One proton and four neutrons in the 0f7/2 shell with a schematic force: bounds on the lowest I = 9/2, T = 3/2 level

One proton and four neutrons occupy one j = 7/2 orbit, a finite basis of 16 states. In MeV,
H = n₀ − 2 n₂ + 2 n₄ + 3 n₆ − 2 n₇,
where n_J counts the pairs of angular momentum J = 0, …, 7 (isospin 1 for even J, 0 for odd). Bound E, the lowest of the six levels with total spin I = 9/2 and isospin T = 3/2.

Bounds are rounded outwards (lower ones down, upper ones up), and the certificate's collected terms down. Gaps and percentages come from the printed numbers.

⟨H⟩ depends only on the mean n_J ≥ 0, so minimizing it under any conditions that every state obeys bounds E from below. There are 5·4/2 = 10 pairs, so E ≥ 10·(−2) = −20. Written as a sum over pairs, T² fixes Y = n₀ + n₂ + n₄ + n₆ at T(T + 1)/2 + 3·5·3/8 = 15/2. Likewise I² fixes X = 2 n₁ + 6 n₂ + 12 n₃ + 20 n₄ + 30 n₅ + 42 n₆ + 56 n₇ at I(I + 1) + 5·3·j(j + 1) = 99/4 + 945/4 = 261. These sum rules give −9.45, at n₂ = 97/18, n₆ = 19/9 and n₇ = 5/2.

The square of the rank-k multipole operator (k = 2, …, 7) can't be negative. Recoupled into pairs, it is G_k = 5 + 2 Σ R_k(J) n_J ≥ 0, with R_k(J) = −8(−1)^J{7/2 7/2 J; 7/2 7/2 k} (a 6j symbol). The isovector one (k ≥ 1) is G′_k = 15 + 2 (Σ_(J even) − 3 Σ_(J odd)) R_k(J) n_J ≥ 0. The SO(5) quasi-spin Casimir gives n₀ = [(5 − v)(17 − v)/4 + t(t + 1) − 15/4]/8 at seniority v and reduced isospin t. State counting allows (v, t) = (3, 3/2), (3, 1/2) and (5, 3/2), with n₀ = 7/8, 1/2 and 0, so n₀ ≤ 7/8.

Of these 14 inequalities the minimum violates two. Each step imposes the violated one that raises the bound most. Bounds come from the unrounded minima.
1. G′₁ = 15 − (126 n₀ − 354 n₁ + 102 n₂ − 234 n₃ + 46 n₄ − 18 n₅ − 42 n₆ + 294 n₇)/63 is −3.98 there. Imposing G′₁ ≥ 0 gives E ≥ −6.69, at n₁ ≈ 0.291, n₂ = 317/64, n₆ = 163/64 and n₇ ≈ 2.21. In its place, G₇ (which was −0.039) would give −9.32.
Now all 14 hold. For a certificate, subtract the conditions with rounded multipliers, collect terms, and give all 10 pairs the lowest coefficient:
H ≥ H − 0.6927 G′₁ − 2.634 (Y − 15/2) − 0.09491 (X − 261)
≥ 34.1360 − 0.2486 n₀ − 4.0822 n₁ − 4.0820 n₂ − 3.7119 n₃ − 2.0265 n₄ − 3.0453 n₅ − 4.0821 n₆ − 4.0824 n₇
≥ 34.1360 − 10·4.0824 ≥ −6.69.
Leaving out one group at a time, the linear program falls to −9.32 without the G′_k, and can spare seniority, the even-rank G_k or the odd-rank G_k.

Trial states in this sector bound E from above. One of greatest G₂, with n_J ≈ 0.34, 0.35, 2.66, 0.61, 1.63, 0.10, 2.87, 1.44, gives E ≤ 4.00. The best I = 9/2, T = 3/2 vector in 31 determinants (6 ms), with n_J ≈ 0.14, 0.24, 3.08, 0.61, 1.19, 0.42, 3.09, 1.22, gives E ≤ 3.20. The best vector's excess of 9.89 MeV over −6.69 comes from the certificate's terms (multiplier times value in the unrounded state), led by 0.6927·9.01 for G′₁ (63%), 2.0559·1.19 for n₄ (25%), 3.8338·0.136 for n₀ (5%), 1.0371·0.421 for n₅ (4%) and 0.3705·0.614 for n₃ (2%). The other 1% is rounding.

For O of the form a†a†a† (T1) or a†a†a (T2), the three-body terms of O†O + OO† ≥ 0 cancel, which leaves 37 matrix conditions on the n_J, of size ≤ 8. Step 1 violates ten, above all T2 at rank 9/2 and isospin 1/2. That one implies 13 n₀ + 115 n₁ − 28 n₂ + 181 n₃ + 4 n₄ + 69 n₅ + 37 n₆ − 48 n₇ ≥ 0, where step 1 has −117, and this cut alone gives −4.14. With all 37, a minimum (uncertified) has n_J ≈ 0.003, 0.28, 4.12, 0.27, 0.56, 0.26, 2.82, 1.70.
conditions | E ≥ | gap | time
sum rules | −9.45 | 167% | <1 ms
linear program | −6.69 | 131% | <1 ms
+ T1 | −6.69 | 131% | 20 ms
+ T2 | −2.05 | 69% | 40 ms
Gaps to the upper bound are shares of the 7.57 MeV of binding below 10.77, the mean energy of all T = 3/2 states. So −2.05 ≤ E ≤ 3.20 MeV, with the lower bound from the T2 row, whose own certificate isn't printed.

Adding ⟨H⟩ ≤ 3.2 and extremizing each n_J encloses its mean in the true lowest state.
J | linear program | + T1, T2
0 | 0.00 to 0.88 | 0.00 to 0.88
1 | 0.00 to 1.26 | 0.00 to 1.02
2 | 1.99 to 4.96 | 2.36 to 4.12
3 | 0.00 to 1.38 | 0.00 to 1.15
4 | 0.00 to 4.81 | 0.47 to 3.41
5 | 0.00 to 2.26 | 0.00 to 1.79
6 | 0.67 to 4.09 | 1.59 to 3.46
7 | 0.24 to 2.21 | 0.61 to 1.91
An average state of this isospin has n₂ = 75/56, so the lowest one has at least 1.7 times as many J = 2 pairs.